Is the CCSD density matrix that of any state? Cis-difluorodiazene (FNNF) with N1–F1 at 2.7 Å, (6e, 6o)

The model geometry is planar C2v, with these bond lengths in Å: N1–F1, N2–F2 1.36; N1–N2 1.21. Angle: F1–N1–N2 115°. Dihedral: F1–N1–N2–F2 0°. From there N1–F1 is set to 2.7 Å, the pieces moving rigidly. H is the Coulomb Hamiltonian of 6 electrons in the 6 natural orbitals of a ¹A′ CASSCF/cc-pVDZ solution, with 13 inner orbitals (11 a′, 2 a″) kept full. This finite model is defined by its integrals in double precision, and its lower bounds say nothing about the continuum.

Orbitals (Cs labels; main atomic weights):
1 (a′): σ(N1–N2); N1 2p 46%, N2 2p 45%
2 (a″): π(N1–N2); N 2p 98%
3 (a′): σ(N1–F1); F1 2p 52%, N1 2p 41%
4 (a′): σ*(N1–F1); F1 2p 47%, N1 2p 44%
5 (a″): π*(N1–N2); N1 2p 50%, N2 2p 47%
6 (a′): σ*(N1–N2); N1 2p 34%, N2 2p 28%, N2 2s 19%

The determinant Φ with occupations |222000⟩ lies at −307.3433 hartree. E is H's lowest singlet eigenvalue, in millihartree (mEh) from there, and −E will be called the correlation energy. Which positivity conditions do the CCSD moments break, and does that take the CCSD energy below E?

Energy bounds are rounded outwards (lower ones down, upper ones up), and the Hartree–Fock, MP2, CCSD and CCSD(T) energies towards E. The bounds' gaps, and the percentages that follow, come from the printed numbers.

⟨H⟩ is linear in the one- and two-electron density matrices (the moments), so its minimum under conditions that every state obeys is a lower bound, here certified in interval arithmetic. The minimizing moments are called the optimum. With annihilators a, occupations n = a†a and their total N, ⟨B†B⟩ ≥ 0 for any linear combination B of monomials aa (D), a†a† (Q) or a†a (G). For aaa (T1) or a†aa (T2), the three-electron terms cancel in ⟨B†B + BB†⟩ ≥ 0. The moments are spin-invariant, and obey the sum rules ⟨X(N − 6)⟩ = ⟨XS_z⟩ = 0 for X = 1 or a†a.

Full CI (95 ¹A′ functions) gives a state Ψ with the leading weights |222000⟩ 0.565, |220200⟩ 0.379, |202020⟩ 0.020, |200220⟩ 0.013, |112011⟩ 0.0070, |110211⟩ 0.0047. Ψ proves E ≤ −321.780 and is numerically exact, so a lower bound's gap to that is its own slack. MP2, CCSD (iterated from the CISD amplitudes) and CCSD(T) are floating-point values for the same H, on the restricted Hartree–Fock solution that Φ relaxes to. Its HOMO–LUMO gap is 0.25 hartree. In mEh from Φ, it lies at −10.816, MP2 at −237.498, CCSD at −321.276 and CCSD(T) at −323.849.

The CCSD moments are symmetrized matrix elements between its left (Λ) and right states. They obey the sum rules and give its energy, but since the two states differ, squares need not be positive. Like the optima, they are uncertified. In this selection, n with no arrow counts both spins, and S is an orbital's spin.
rounded mean of | Ψ | CCSD | DQG+T1+T2 | DQG
n₁ | 1.977 | 1.978 | 1.976 | 1.974
n₂ | 1.915 | 1.912 | 1.915 | 1.901
n₃ | 1.196 | 1.190 | 1.197 | 1.196
n₄ | 0.804 | 0.810 | 0.804 | 0.804
n₅ | 0.085 | 0.088 | 0.085 | 0.099
n₆ | 0.023 | 0.022 | 0.023 | 0.026
a†₄↑a†₄↓a₃↓a₃↑ | −0.488 | −0.487 | −0.487 | −0.489
a†₅↑a†₅↓a₂↓a₂↑ | −0.180 | −0.181 | −0.179 | −0.192
a†₆↑a†₆↓a₁↓a₁↑ | −0.069 | −0.069 | −0.070 | −0.078
S₁·S₆ | −0.007 | −0.007 | −0.007 | −0.007
S₂·S₅ | −0.007 | −0.005 | −0.006 | −0.002

An eigenvalue is the least value of a condition's mean square over B with coefficients of norm 1. For the CCSD moments:
condition | eigenvalue | its operator B
D | −0.0017 | 0.70 a₅↓a₄↑ − 0.70 a₅↑a₄↓ + …
Q | −0.0017 | 0.70 a†₂↑a†₃↓ − 0.70 a†₂↓a†₃↑ + …
G | −0.0033 | 0.77 a†₂↑a₅↓ − 0.49 a†₃↑a₄↓ + 0.35 a†₄↑a₃↓ + 0.15 a†₁↑a₆↓ − 0.14 a†₅↑a₂↓ + …
T1 | −0.00069 | 0.66 a₅↑a₄↓a₃↑ − 0.38 a₅↑a₄↑a₃↓ + 0.31 a₄↑a₃↑a₂↓ − 0.28 a₄↓a₄↑a₂↑ − 0.28 a₅↓a₄↑a₃↑ + …
T2 | −0.015 | 0.60 a†₃↓a₄↓a₄↑ − 0.45 n₄↑a₃↑ − 0.44 n₄↓a₃↑ + 0.34 n₃↓a₃↑ − 0.19 n₅↓a₃↑ + …

CCSD violates D, for example on orbitals 2 [π(N1–N2)], 3 [σ(N1–F1)], 4 [σ*(N1–F1)] and 5 [π*(N1–N2)]. Take B₁ = a₃↑a₂↑ and B₂ = a₅↑a₄↑.
rounded mean of | Ψ | CCSD
B₁†B₁ = n₂↑n₃↑ | 0.5721 | 0.5515
B₂†B₂ = n₄↑n₅↑ | 0.0165 | 0.0004
B₁†B₂ = a†₂↑a†₃↑a₅↑a₄↑ | −0.0129 | −0.0252
In the last column the cross term's size exceeds the Cauchy–Schwarz limit √(0.5515×0.0004) = 0.0149. For B = B₁ + 15B₂, ⟨B†B⟩ = 0.5515 + 225×0.0004 − 30×0.0252 = −0.1145, against 3.8976 in Ψ.

CCSD violates Q, for example on orbitals 2 [π(N1–N2)], 3 [σ(N1–F1)], 4 [σ*(N1–F1)] and 5 [π*(N1–N2)]. Take B₁ = a†₄↑a†₅↑ and B₂ = a†₂↑a†₃↑.
rounded mean of | Ψ | CCSD
B₁†B₁ = (1−n₄↑)(1−n₅↑) = 1 − n₄↑ − n₅↑ + n₄↑n₅↑ | 0.5720 | 0.5515
B₂†B₂ = (1−n₂↑)(1−n₃↑) = 1 − n₂↑ − n₃↑ + n₂↑n₃↑ | 0.0165 | 0.0004
B₁†B₂ = a₅↑a₄↑a†₂↑a†₃↑ = a†₂↑a†₃↑a₅↑a₄↑ | −0.0129 | −0.0252
In the last column the cross term's size exceeds the Cauchy–Schwarz limit √(0.5515×0.0004) = 0.0149. For B = B₁ + 15B₂, ⟨B†B⟩ = 0.5515 + 225×0.0004 − 30×0.0252 = −0.1145, against 3.8975 in Ψ.

CCSD violates G, for example on orbitals 2 [π(N1–N2)], 3 [σ(N1–F1)], 4 [σ*(N1–F1)] and 5 [π*(N1–N2)]. Take B₁ = a†₄↑a₂↑, B₂ = a†₄↓a₂↓ and B₃ = a†₃↑a₅↑.
rounded mean of | Ψ | CCSD
B₁†B₁ = n₂↑(1−n₄↑) = n₂↑ − n₂↑n₄↑ | 0.5733 | 0.5539
B₂†B₂ = n₂↓(1−n₄↓) = n₂↓ − n₂↓n₄↓ | 0.5733 | 0.5539
B₃†B₃ = (1−n₃↑)n₅↑ = n₅↑ − n₃↑n₅↑ | 0.0178 | 0.0029
B₁†B₂ = a†₂↑a₄↑a†₄↓a₂↓ = −a†₂↑a†₄↓a₄↑a₂↓ | 0.0011 | 0.0027
B₁†B₃ = a†₂↑a₄↑a†₃↑a₅↑ = a†₂↑a†₃↑a₅↑a₄↑ | −0.0129 | −0.0252
B₂†B₃ = a†₂↓a₄↓a†₃↑a₅↑ = a†₂↓a†₃↑a₅↑a₄↓ | −0.0322 | −0.0431
For B = B₁ + B₂ + 13B₃, the last column gives ⟨B†B⟩ = 0.5539 + 0.5539 + 169×0.0029 + 2×0.0027 − 26×0.0252 − 26×0.0431 = −0.1725, against 2.9844 in Ψ.

CCSD violates T1, for example on orbitals 3 [σ(N1–F1)], 4 [σ*(N1–F1)] and 6 [σ*(N1–N2)]. Take B₁ = a₆↑a₄↓a₃↑ and B₂ = a₆↑a₄↑a₃↓ (braces are anticommutators).
rounded mean of | Ψ | CCSD
{B₁†, B₁} = n₃↑n₄↓n₆↑ + (1−n₃↑)(1−n₄↓)(1−n₆↑) = 1 − n₃↑ − n₄↓ − n₆↑ + n₃↑n₄↓ + n₃↑n₆↑ + n₄↓n₆↑ | 0.00092 | 0.00136
{B₂†, B₂} = n₃↓n₄↑n₆↑ + (1−n₃↓)(1−n₄↑)(1−n₆↑) | 0.00078 | 0.00127
{B₁†, B₂} = [n₆↑ + (1−n₆↑)]a†₃↑a†₄↓a₄↑a₃↓ = a†₃↑a†₄↓a₄↑a₃↓ | 0.00074 | 0.00145
In the last column the cross term's size exceeds the Cauchy–Schwarz limit √(0.00136×0.00127) = 0.00131. For B = B₁ − B₂, ⟨B†B + BB†⟩ = 0.00136 + 0.00127 − 2×0.00145 = −0.00027, against 0.00022 in Ψ.

CCSD violates T2, for example on orbitals 2 [π(N1–N2)], 3 [σ(N1–F1)] and 4 [σ*(N1–F1)]. Take B₁ = a†₃↓a₄↓a₄↑, B₂ = n₂↑a₃↑ and B₃ = n₄↓a₃↑, with {B₁†, B₂} = 0.
rounded mean of | Ψ | CCSD
{B₁†, B₁} = (1−n₃↓)n₄↑n₄↓ + n₃↓(1−n₄↑)(1−n₄↓) = n₃↓ − n₃↓n₄↑ − n₃↓n₄↓ + n₄↑n₄↓ | 0.9948 | 0.9917
{B₂†, B₂} = n₂↑n₃↑ + n₂↑(1−n₃↑) | 0.9575 | 0.9559
{B₃†, B₃} = n₃↑n₄↓ + (1−n₃↑)n₄↓ | 0.4021 | 0.4049
{B₁†, B₃} = a†₄↓a₄↓a₃↑a†₄↑a†₄↓a₃↓ = −a†₄↑a†₄↓a₃↓a₃↑ | 0.4876 | 0.4870
{B₂†, B₃} = n₂↑n₃↑n₄↓ + n₂↑(1−n₃↑)n₄↓ = n₂↑n₄↓ | 0.3853 | 0.4046
For B = 5B₁ + 4B₂ − 10B₃, the last column gives ⟨B†B + BB†⟩ = 25×0.9917 + 16×0.9559 + 100×0.4049 − 100×0.4870 − 80×0.4046 = −0.4911, against 0.8160 in Ψ.

The lower bounds L are:
conditions | L | gap over −E | seconds
DQ | −683.559 | 112% | 0.04
DQG | −328.714 | 2.2% | 0.08
DQG+T1 | −323.684 | 0.59% | 0.1
DQG+T1+T2 | −322.109 | 0.10% | 0.5
Each comes with an identity ⟨H⟩ − L = a sum of squares, which holds for any moments that obey the sum rules. Split by condition, the certificates found give, in mEh:
certificate | moments | D | Q | G | T1 | T2 | rounding | ⟨H⟩ − L
DQ | Ψ | 117.579 | 244.199 | – | – | – | 0.001 | 361.779
DQ | CCSD | 116.142 | 246.141 | – | – | – | 0.000 | 362.283
DQG | Ψ | 1.003 | 0.494 | 5.436 | – | – | 0.001 | 6.934
DQG | CCSD | 1.009 | 0.186 | 6.244 | – | – | −0.001 | 7.438
DQG+T1 | Ψ | 0.165 | 0.012 | 1.239 | 0.487 | – | 0.001 | 1.904
DQG+T1 | CCSD | −0.120 | −0.126 | 2.253 | 0.402 | – | −0.001 | 2.408
DQG+T1+T2 | Ψ | 0.014 | 0.003 | 0.137 | 0.001 | 0.173 | 0.001 | 0.329
DQG+T1+T2 | CCSD | −0.045 | −0.044 | 0.433 | 0.013 | 0.476 | 0.000 | 0.833

CCSD is at least 0.504 mEh above E (about 0.16% of −E), although no state has its moments. DQG+T1 already shows that CCSD(T) is below E, and DQG+T1+T2 puts it at least 1.740 mEh below (about 0.54% of −E). MP2 is at least 84.282 mEh above E (about 26% of −E).